Ising model on the lattice of A15 chains, with J₁, J₂ and Y

The infinite lattice of A15 chains has sites (0,2,−1), (2,−1,0), (2,1,0), (0,2,1), (−1,0,2), (1,0,2), repeated with periods (4,0,0), (0,4,0) and (0,0,4), with metric R² = x² + y² + z². Each site has a spin σ = ±1, and H = Σ J σᵢσⱼ + Σ Y σᵢσⱼσₖσₗ, counting each pair once, with couplings labelled by symmetry class. Y acts on every image of the tetrahedron (2,−1,0), (2,1,0), (1,0,2), (3,0,2) (1 per site).

class | R² | example | pairs per site
1 | 4 | (2,−1,0) to (2,1,0) | 1
2 | 6 | (2,1,0) to (0,2,1) | 4

Bound the ground-state energy per site, E₀, for (J₁, J₂, Y) = (4, 3, −1), (3, −2, 1) and (−4, 1, 1).

With spatial averages C = ⟨σᵢσⱼ⟩ and U = ⟨σᵢσⱼσₖσₗ⟩, the energy per site is E = J₁C₁ + 4J₂C₂ + YU. An inequality that holds in every state of a small cluster can be averaged over all the cluster's symmetry images. That makes it a linear constraint on these moments in any configuration, periodic or not. Below, a, b, c, … are the values on a cluster's sites, in order, and brackets give the classes of their pairs. Each step adds a constraint that the last optimum violates, and minimizes E again. The steps were picked from a wider search, with the final certificate known.

For (4, 3, −1), E = 4C₁ + 12C₂ − U. Term by term, E ≥ −17 at the moments (C₁, C₂, U) = (−1, −1, 1).
On the equilateral triangle a (2,1,0), b (0,2,1), c (1,0,2) [all pairs in class 2], ⟨(a+b+c)²⟩ = 3 + 6C₂ ≥ 1, as the sum is odd, so L₁ = 1 + 3C₂ ≥ 0. It was −2 at the last optimum; now linear programming gives E ≥ −9 at (−1, −1/3, 1).
On the triangle a (2,−1,0), b (2,1,0), c (1,0,2) [ab in class 1; ac, bc in 2], (a+b+c)² ≥ 1 gives L₂ = 1 + C₁ + 2C₂ ≥ 0. It was −2/3; now E ≥ −19/3 at (−1/3, −1/3, 1).
The certificate is E + 19/3 = (4/3)L₁ + 4L₂ + (1 − U), in which no term is negative. From above, a search of periodic cells suggests σ = −1 only where 2x + y + z ≡ 0, 5, 7 mod 8 (12-site cell). Per cell 8 of 12 and 32 of 48 pairs are antiparallel, which matches the optimum, so E₀ = −19/3.
Relative to the ordering energy (a uniformly random configuration’s energy minus this one’s), 19/3, the gap went 168%, 42%, 0, and dropping one constraint reopens it to 42% (L₁) or 42% (L₂). As C₁ = −1/3 − (2/3)L₁ + L₂, any configuration within ε of E₀ has −1/3 − (1/2)ε ≤ C₁ ≤ −1/3 + (1/4)ε.

For (3, −2, 1), E = 3C₁ − 8C₂ + U. With L₁ and L₂, E ≥ −12 at (−1, 1, −1).
On the sites of L₂, (a+b−c)² ≥ 1 gives L₃ = 1 + C₁ − 2C₂ ≥ 0. It was −2; now E ≥ −6 at (1, 1, −1).
On the tetrahedron a (2,−1,0), b (2,1,0), c (1,0,2), d (3,0,2) [ab, cd in 1; ac, ad, bc, bd in 2; abcd in U], ⟨(1−a)(1−b)(1+c)(1+d) + (1+a)(1+b)(1−c)(1−d)⟩ = 2 + 4C₁ − 8C₂ + 2U, so L₄ = 1 + 2C₁ − 4C₂ + U ≥ 0. It was −2; now E ≥ −4 at (1, 1, 1).
The certificate is E + 4 = (3/2)L₄ + 2(1 − C₂) + (1/2)(1 − U). Take σ = +1 everywhere. Per cell 0 of 6 and 0 of 24 pairs are antiparallel, which matches the optimum, so E₀ = −4.
Relative to the ordering energy, 4, the gap went 200%, 50%, 0, and dropping one constraint reopens it to 50% (L₄). For general couplings the multipliers are J₁/2 on L₄, −2J₁ − 4J₂ on (1 − C₂) and (J₁ − 2Y)/2 on (1 − U). Varying J₂ alone, the proof holds for J₂ ≤ −3/2. Above −3/2 the structure is beaten by σ = −1 only where x − y + z ≡ 3 mod 4 (6-site cell), with moments (−1, 0, 1).

For (−4, 1, 1), E = −4C₁ + 4C₂ + U. With L₁ to L₄, E ≥ −19/3 at (1, −1/3, −1).
On the tetrahedron a (2,−1,0), b (2,1,0), c (1,0,2), d (3,0,2), add these lines, whose means follow the arrows:
  −(ab + cd) → −2C₁
  abcd → U
Over 2⁴ states the least sum is −1, so L₅ = 1 − 2C₁ + U ≥ 0. It was −2; now E ≥ −13/3 at (1, −1/3, 1).
The certificate is E + 13/3 = (4/3)L₁ + L₅ + 2(1 − C₁). Take σ = −1 only where y ≡ 1 mod 2 (6-site cell). Per cell 0 of 6 and 16 of 24 pairs are antiparallel, which matches the optimum, so E₀ = −13/3.
Relative to the ordering energy, 13/3, the gap went 46%, 0, and dropping one constraint reopens it to 62% (L₁) or 46% (L₅). For general couplings the multipliers are 4J₂/3 on L₁, Y on L₅ and −J₁ − 2Y on (1 − C₁). Varying J₂ alone, the proof holds for J₂ ≥ 0. Below 0 the structure is beaten by σ = +1 everywhere, with moments (1, 1, 1).

The searches whose results were kept took 0.4 s.